Weighted clusters for the SU(4) Heisenberg model on an eight-coordinated hexagonal net, J = (1, 0.5)

SU(4) spins, each with four colours, sit on an infinite eight-coordinated hexagonal net. Its 3D cell has six sites (A1 to A6), and A4(−1,0,0) is A4 shifted by (−1,0,0) cells. Each cell's 24 bonds form two symmetry classes:
class 1, J₁ = 1: A1–A4, A1–A4(−1,0,0), A1–A6, A1–A6(−1,−1,0), A2–A3, A2–A3(0,1,0), A2–A5, A2–A5(1,1,0), A3–A5, A3–A5(1,0,0), A4–A6, A4–A6(0,−1,0) (making sheets)
class 2, J₂ = 0.5: A1–A2, A1–A2(−1,−1,−1), A1–A3, A1–A3(−1,0,−1), A2–A4, A2–A4(0,1,1), A3–A6, A3–A6(0,−1,1), A4–A5, A4–A5(1,0,−1), A5–A6, A5–A6(−1,−1,1) (making a connected net)
H = Σ J Pᵢⱼ counts each bond once. Pᵢⱼ swaps two sites' colours. Bound the ground-state energy per site, e.

Bounds are rounded outwards (lower ones down, upper ones up), and a tiny safety margin can shift even round values. Gaps and percentages come from the printed numbers.

Let p₁, p₂ be the means of ⟨P⟩ over each class. Then e = 2p₁ + p₂. The contents of Young diagrams with at most four rows show 4p₁ ≥ −3 on a four-arm star (A1, A4, A6, A4(−1,0,0), A6(−1,−1,0)) and 4p₁ + 4p₂ ≥ −3 on an eight-arm star. Multiplying by 0.25 and 0.25 and summing gives e ≥ −1.5000.

Any state bounds e from above. These repeat a unit along the given cell vectors, perhaps with commuting or disjoint gates on top, so that interval arithmetic can evaluate them on the infinite lattice.
optimized unit | repeated by | e ≤
six unentangled spins | (1,0,0) (0,1,0) (0,0,1) | 10⁻⁶
two 6-site clusters | (1,1,−1) (1,0,0) (0,1,1) | −0.5954
three 8-site clusters joined by ten 2-site gates | (1,2,−2) (1,0,0) (0,1,1) | −0.6094

For Anderson's cluster bound, spread one cell's total couplings, 12 for p₁ and 6 for p₂, over the matching terms in a cluster, to make an operator W. Averaged over its symmetry copies, ⟨W⟩ = 6e in the ground state, so e ≥ λ/6 for its lowest eigenvalue λ. The weights can be tuned, and other terms added with weights that cancel over equivalent places, since neither changes that average. These are five of 38 clusters tried with tuned weights, each the best trade-off of bound and simplicity in its size range, except IV, picked as a weaker contrast:
I, a triangle with two of its 15 neighbours: A1, A2, A3, A4, A6
II, a triangle with four of its 15 neighbours: A1, A2, A3, A4, A6, A4(−1,0,0), A6(−1,−1,0)
III, a triangle with five of its 15 neighbours: A1, A2, A3, A5, A4, A6, A4(−1,0,0), A6(−1,−1,0)
IV, a square with four of its 18 neighbours: A1, A2, A5, A6, A3(−1,0,0), A3(0,1,0), A4(−1,0,0), A4(0,1,0)
V, a triangle with seven of its 15 neighbours: A1, A2, A3, A5, A4, A6, A4(−1,0,0), A6(−1,−1,0), A3(−1,0,−1), A2(−1,−1,−1)

The table has certified lower bounds on e, with the number of free weights in brackets. The gap is from a row's best bound to the best trial state's energy, relative to 1.3594, that state's depth below the infinite-temperature energy 0.75.
cluster | sites | bonds by class | equal weights | tuned weights | added pair terms | added three-site terms | gap | seconds
I | 5 | 4+4 | −2.1979 | −2.1667 (3) | none free | −2.1667 (6) | 115% | 0.2
II | 7 | 7+4 | −1.7044 | −1.5001 (5) | none free | −1.5001 (10) | 66% | 0.7
III | 8 | 9+6 | −1.8209 | −1.5001 (7) | −1.4978 (8) | −1.4889 (19) | 65% | 2
IV | 8 | 6+2 | −2.2896 | −2.1398 (1) | −2.1398 (2) | −2.1398 (3) | 113% | 0.5
V | 10 | 10+10 | −1.7548 | −1.3765 (10) | −1.3732 (14) | not run | 56% | 15
On V, tuned weights close 33% of the gap from −1.7548 and added pair terms 0.29%. The 7 sites of II beat the 8 of IV by 0.6397.

Number the sites of V from 1 to 10. Each row's terms share its weight evenly.
for | terms | equal weight | mean in a ground state of that W | tuned weight
p₁ | 1–5, 1–6 | 2.4 | −0.514 | 5.955
p₁ | 1–7, 1–8 | 2.4 | −0.835 | 5.834
p₁ | 2–3 | 1.2 | −0.996 | 0.044
p₁ | 2–4, 3–4 | 2.4 | −0.952 | 0.124
p₁ | 5–6 | 1.2 | −0.996 | −0.008
p₁ | 7–8 | 1.2 | −0.979 | 0
p₁ | 9–10 | 1.2 | −0.979 | 0.051
p₂ | 1–2, 1–3 | 1.2 | 0.177 | 2.88
p₂ | 1–9, 1–10 | 1.2 | 0.086 | 2.877
p₂ | 2–5, 3–6 | 1.2 | −0.037 | 0.046
p₂ | 4–5, 4–6 | 1.2 | −0.326 | 0.139
p₂ | 7–10, 8–9 | 1.2 | −0.123 | 0.058
Equal weights let p₁ be −0.996 on 5–6 but −0.514 on the equivalent 1–5. Tuning gives these two terms the weights −0.0080 and 3.0, and both means become −0.690 in a mixture of the tuned W's lowest states. For the Young diagrams [4,3,2,1], [6,2,1,1], [5,2,2,1], [5,3,1,1], [4,4,1,1], W's lowest levels are −8.2585, −8.2584, −8.2577, −8.2263, −8.1747, and no other sector goes below the least of them. With these rounded weights, interval Cholesky factorization proves W ≥ −8.2586, so e ≥ −1.3765.

That optimum still tells apart operators that the lattice makes equivalent. Added terms equalize the set below, the best of up to four tried, using two of the four further free weights.
added terms | mean beforehand | weight
P on 1–4 | 0.432 | −0.268
P on 2–6, 3–5 | 0.589 | 0.134
P on 7–9, 8–10 | 0.573 | 0.134
The twelve earlier weights are now 5.885, 5.799, 0.031, 0.14, 0.055, 0.023, 0.067, 2.776, 2.845, 0.134, 0.111, 0.134. With this rounding, W ≥ −8.2398, so e ≥ −1.3733, a gain of 0.0032. The table's −1.3732 comes from a separate certificate, with all 14 free weights tuned to seven decimals.

The best lower bound is the table's entry for V with added pair terms, whose certificate isn't printed. So −1.3732 ≤ e ≤ −0.6094, which is 0.6094 to 1.3732 below the unentangled state's 0.
uncertified mean | optimum of cluster V | best trial state | difference × coefficient in e
p₁ | −0.6885 | −0.4010 | 0.5750
p₂ | 0.0038 | 0.1925 | 0.1887
The last column adds up to 0.7637, which differs from cluster V's gap of 0.7638 owing to rounding.

Retuning cluster II, without added terms, at other values of J₂ gives these bounds, beside its uncertified means:
J₂ | e ≥ | p₁ | p₂
−0.1 | −1.5628 | −0.75 | 0.33
0.1 | −1.4608 | −0.75 | 0.16
0.3 | −1.4336 | −0.71 | −0.04
0.7 | −1.7121 | −0.37 | −0.69
0.9 | −2.0001 | −0.34 | −0.74
1.3 | −2.6021 | −0.31 | −0.76
Used as a trial state at another J₂, the original ground state has energy e + (2p₂)(J₂ − 0.5), which can't be below that row's bound. Since e ≤ −0.6094, J₂ = −0.1 gives p₂ ≤ (−1.5628 + 0.6094)/(−1.2) ≤ 0.795.